Six neutrons in the 0j15/2 shell with an attraction in J = 6 pairs alone: bounds on the lowest I = 2 level

Six neutrons occupy one j = 15/2 orbit, a finite basis of 16 states. In MeV,
H = −n₆,
where n_J counts the pairs of angular momentum J = 0, 2, …, 14. The lowest level thus has as many J = 6 pairs as its quantum numbers permit. Bound E, the lowest of the eleven levels with total spin I = 2.

Bounds are rounded outwards (lower ones down, upper ones up), and the certificate's collected terms down. Gaps and percentages come from the printed numbers.

⟨H⟩ depends only on the mean n_J ≥ 0, so minimizing it under any conditions that every state obeys bounds E from below. There are 6·5/2 = 15 pairs, so E ≥ 15·(−1) = −15. Written as a sum over pairs, I² fixes X = 6 n₂ + 20 n₄ + 42 n₆ + 72 n₈ + 110 n₁₀ + 156 n₁₂ + 210 n₁₄ at I(I + 1) + 6·4·j(j + 1) = 6 + 1530 = 1536. These sum rules give −9.61, at n₆ = 269/28 and n₁₄ = 151/28.

The square of the rank-k multipole operator (k = 2, …, 15) can't be negative. Recoupled into pairs, it is G_k = 6 + 2 Σ R_k(J) n_J ≥ 0, with R_k(J) = −16{15/2 15/2 J; 15/2 15/2 k} (a 6j symbol). With v particles unpaired (the seniority), the quasi-spin Casimir gives n₀ = (6 − v)(12 − v)/32. The levels divide into 1 with v = 2, 3 with v = 4 and 7 with v = 6, so n₀ ≤ 5/4.

Of these 15 inequalities the minimum violates three. Each step imposes the violated one that raises the bound most. Bounds come from the unrounded minima.
1. G₄ = 6 + (529074 n₀ + 297882 n₂ − 57214 n₄ − 233478 n₆ − 82278 n₈ + 179010 n₁₀ + 85722 n₁₂ − 248430 n₁₄)/264537 is −7.54 there. Imposing G₄ ≥ 0 gives E ≥ −7.66, at n₆ ≈ 7.66, n₁₂ ≈ 6.06 and n₁₄ ≈ 1.28. In its place, G₇ (which was −1.9) would give −8.28 and G₁₃ (which was −1.3) would give −8.53.
2. G₇ ≈ 6 − 2 n₀ + 0.0706 n₂ + 0.7365 n₄ − 0.6279 n₆ + 0.0953 n₈ + 0.3192 n₁₀ − 0.4519 n₁₂ − 0.3395 n₁₄ is −1.98 there. Imposing G₇ ≥ 0 gives E ≥ −7.23, at n₆ ≈ 7.23, n₁₀ ≈ 2.32, n₁₂ ≈ 3.11 and n₁₄ ≈ 2.34. In its place, G₁₀ (which was −0.33) would give −7.61.
3. G₁₀ = 6 + (1560090 n₀ − 747270 n₂ + 527850 n₄ − 449190 n₆ + 474810 n₈ − 515014 n₁₀ − 244902 n₁₂ − 12054 n₁₄)/780045 is −0.71 there. Imposing G₁₀ ≥ 0 gives E ≥ −7.03, at n₀ ≈ 0.2563, n₆ ≈ 7.026, n₁₀ ≈ 2.693, n₁₂ ≈ 2.046 and n₁₄ ≈ 2.978.
4. G₁₃ ≈ 6 − 2 n₀ + 0.4471 n₂ + 0.474 n₄ − 0.7567 n₆ − 0.5047 n₈ − 0.0927 n₁₀ − 0.0054 n₁₂ − 0.0001 n₁₄ is −0.090 there. Imposing G₁₃ ≥ 0 gives E ≥ −7.02, at n₀ ≈ 0.230, n₄ ≈ 0.0444, n₆ ≈ 7.02, n₁₀ ≈ 2.58, n₁₂ ≈ 2.23 and n₁₄ ≈ 2.90.
Now all 15 hold. For a certificate, subtract the conditions with rounded multipliers, collect terms, and give all 15 pairs the lowest coefficient:
H ≥ H − 0.277 G₄ − 0.275 G₇ − 0.334 G₁₀ − 0.0897 G₁₃ − 0.00405 (X − 1536)
≥ 0.3666 − 0.4926 n₀ − 0.0758 n₂ − 0.4922 n₄ − 0.4928 n₆ − 0.3897 n₈ − 0.4919 n₁₀ − 0.4920 n₁₂ − 0.4919 n₁₄
≥ 0.3666 − 15·0.4928 ≥ −7.03. The unrounded certificate, which isn't printed, proves the stronger −7.02.
Leaving out one group at a time, the linear program falls to −8.20 without the even-rank G_k and to −7.61 without the odd-rank G_k, and can spare seniority.

Trial states in this sector bound E from above. The one of seniority 2, with n_J ≈ 1.25, 1.34, 1.39, 1.66, 1.73, 1.78, 2.20, 3.65, gives E ≤ −1.66. One of greatest G₂, with n_J ≈ 0.81, 1.03, 2.57, 1.98, 1.94, 0.63, 1.50, 4.54, gives E ≤ −1.97. The best I = 2 vector in 330 determinants (70 ms), with n_J ≈ 0.13, 0.59, 0.94, 3.79, 1.75, 2.78, 2.46, 2.56, gives E ≤ −3.78. The best vector's excess of 3.25 MeV over −7.03 comes from the certificate's terms (multiplier times value in the unrounded state), led by 0.275·3.18 for G₇ (27%), 0.277·3.10 for G₄ (26%), 0.334·2.56 for G₁₀ (26%), 0.417·0.588 for n₂ (8%) and 0.0897·2.44 for G₁₃ (7%).

For O of the form a†a†a† (T1) or a†a†a (T2), the three-body terms of O†O + OO† ≥ 0 cancel, which leaves 40 matrix conditions on the n_J, of size ≤ 8. Step 4 violates 18, above all T2 at rank 7/2. That one implies 72 n₀ − 18 n₂ + 126 n₄ − 34 n₆ + 98 n₈ + n₁₀ − 11 n₁₄ ≥ 0, where step 4 has −246, and this cut alone gives −6.04. With all 40, a minimum (uncertified) has n_J ≈ 0.04, 0.56, 0.87, 4.92, 1.04, 1.93, 3.03, 2.62.
conditions | E ≥ | gap | time
sum rules | −9.61 | 271% | <1 ms
linear program | −7.02 | 151% | 3 ms
+ T1 | −6.95 | 147% | 40 ms
+ T2 | −4.93 | 53% | 80 ms
Gaps to the upper bound are shares of the 2.15 MeV of binding below −1.63, the mean energy of all states. So −4.93 ≤ E ≤ −3.78 MeV, with the lower bound from the T2 row, whose own certificate isn't printed.

Adding ⟨H⟩ ≤ −3.78 and extremizing each n_J encloses its mean in the true lowest state.
J | linear program | + T1, T2
0 | 0.00 to 1.25 | 0.00 to 1.25
2 | 0.00 to 3.86 | 0.00 to 2.50
4 | 0.00 to 4.02 | 0.00 to 2.74
6 | 3.78 to 7.02 | 3.78 to 4.93
8 | 0.00 to 5.78 | 0.00 to 3.56
10 | 0.00 to 8.14 | 0.08 to 6.10
12 | 0.00 to 8.60 | 0.00 to 6.66
14 | 0.00 to 6.16 | 0.28 to 4.61
An average state has n₆ = 1.625, so the lowest one has at least 2.3 times as many J = 6 pairs.